Rydberg blockade on a 24-site fragment of the face-centred cubic lattice, at detuning Δ = −1

Among 24 atoms, the blockaded pairs are 1–2, 1–6, 2–3, 2–6, 3–4, 3–7, 4–7, 5–9, 5–11, 5–12, 5–13, 6–10, 6–12, 7–13, 7–14, 8–10, 8–16, 9–11, 9–12, 9–17, 10–12, 10–16, 11–13, 11–17, 12–13, 12–17, 13–14, 13–17, 14–15, 14–18, 15–18, 16–19, 17–20, 17–21, 18–22, 19–20, 19–23, 20–21, 20–23, 21–22, 21–24, 22–24. No such pair may be doubly excited. In units of half the Rabi frequency, H = −Σ σˣᵢ − Δk on the allowed configurations, where k counts excited atoms and Δ = −1. Bound the lowest energy E₀.

Bounds, including those on Hψ/ψ, ⟨k⟩ and the cliques' levels, are rounded outwards (lower ones down, upper ones up). Widths come from the printed bounds.

Keeping the blockade only inside the cliques {1,2,6}, {3,4,7}, {5,12,13}, {8,10,16}, {9,11,17}, {14,15,18}, {19,20,23}, {21,22,24} enlarges the space, which can only lower the energy. Each clique is then a superatom whose drive grows as √size, with lowest level −(−1 + √(1 + 4×3))/2 > −1.303, so E₀ ≥ −8×1.303 = −10.424.

Off-diagonal elements are ≤ 0, so E₀ ≥ min Hψ/ψ for any ψ > 0 (Barta). The N(k) configurations with k excitations leave at most F(k) atoms free to be excited. Take ψ = 0.44ᵏ. Then Hψ/ψ (last column) is lowest for an excited set that leaves the most free:
k | N | such a set | its free atoms | F | −k/0.44 + k − 0.44F ≥
0 | 1 | {} | {1…24} | 24 | −10.56
1 | 24 | {1} | {3,4,5,7…24} | 21 | −10.52
2 | 234 | {1,3} | {5,8…24} | 18 | −10.47
3 | 1206 | {1,3,8} | {5,9,11…15,17…24} | 15 | −10.42
4 | 3567 | {1,3,8,15} | {5,9,11,12,13,17,19…24} | 12 | −10.38
5 | 6126 | {1,3,8,11,12} | {14,15,18…24} | 9 | −10.33
6 | 5848 | {1,3,5,17,23,24} | {8,10,14,15,16,18} | 6 | −10.28
7 | 2730 | {1,3,5,8,17,19,24} | {14,15,18} | 3 | −10.23
8 | 432 | {1,3,5,8,14,17,19,22} | {} | 0 | −10.19
So this ψ gives E₀ ≥ −10.56. From above, ψ = 0.4ᵏ weights the rows by N×0.16ᵏ ≈ 1, 3.84, 5.99, 4.94, 2.34, 0.642, 0.0981, 0.00733, 0.000186. The unrounded weights give ⟨k⟩ ≥ 2.325, so E₀ ≤ −(−1 + 2/0.4)⟨k⟩ ≤ −9.30.

Now let ψ be any function of k. Barta gives E₀ ≥ −10.43 if every ratio r(k) = ψ(k+1)/ψ(k) has F(k)r(k) ≤ 10.43 + k − k/r(k−1). Rounding each down:
  r(0) = 10.43/24 → 0.4345
  r(1) = (10.43 + 1 − 1/0.4345)/21 → 0.4346
  r(2) = (10.43 + 2 − 2/0.4346)/18 → 0.4348
  r(3) = (10.43 + 3 − 3/0.4348)/15 → 0.4353
  r(4) = (10.43 + 4 − 4/0.4353)/12 → 0.4367
  r(5) = (10.43 + 5 − 5/0.4367)/9 → 0.4422
  r(6) = (10.43 + 6 − 6/0.4422)/6 → 0.4769
  r(7) = (10.43 + 7 − 7/0.4769)/3 → 0.9172
and finally 10.43 + 8 − 8/0.9172 ≈ 9.7 ≥ 0. This is a tridiagonal eigenproblem with squared off-diagonals (k+1)F(k) = 24, 42, 54, 60, 60, 54, 42, 24. Rayleigh's upper bound replaces F(k) by its mean (k+1)N(k+1)/N(k), giving 24, 2²×234/24 ≈ 39.0, 3²×1206/234 ≈ 46.4, 4²×3567/1206 ≈ 47.3, 5²×6126/3567 ≈ 42.9, 6²×5848/6126 ≈ 34.4, 7²×2730/5848 ≈ 22.9, 8²×432/2730 ≈ 10.1.

Barta's and Rayleigh's bounds, each optimized separately, with parameters counted after symmetry and widths relative to the 9.3821 that driving provably gains:
  ψ(k), from the two tridiagonal eigenvalues (8 parameters): [−10.4223, −9.3050], 12%
  a factor per excited atom (5 parameters): [−10.4223, −9.3686], 11%
  × a function of k (12 parameters, 0.1 s): [−10.0878, −9.3701], 7.6%
  × a factor per free atom (16 parameters, 0.4 s): [−9.4376, −9.3819], 0.59%
  × second-neighbour pair factors (24 parameters, 0.8 s): [−9.4257, −9.3819], 0.47%
  eigenvector (all 20,168 configurations): [−9.3822, −9.3821]

Elsewhere ψ(k) gives [−5.17, −4.91] at Δ = −4, [−13.86, −12.13] at Δ = 0, [−24.01, −21.31] at Δ = 2 and [−161.20, −160.50] at Δ = 20. For large Δ the ends approach −8Δ − 24/Δ and −8Δ − 10.1/Δ.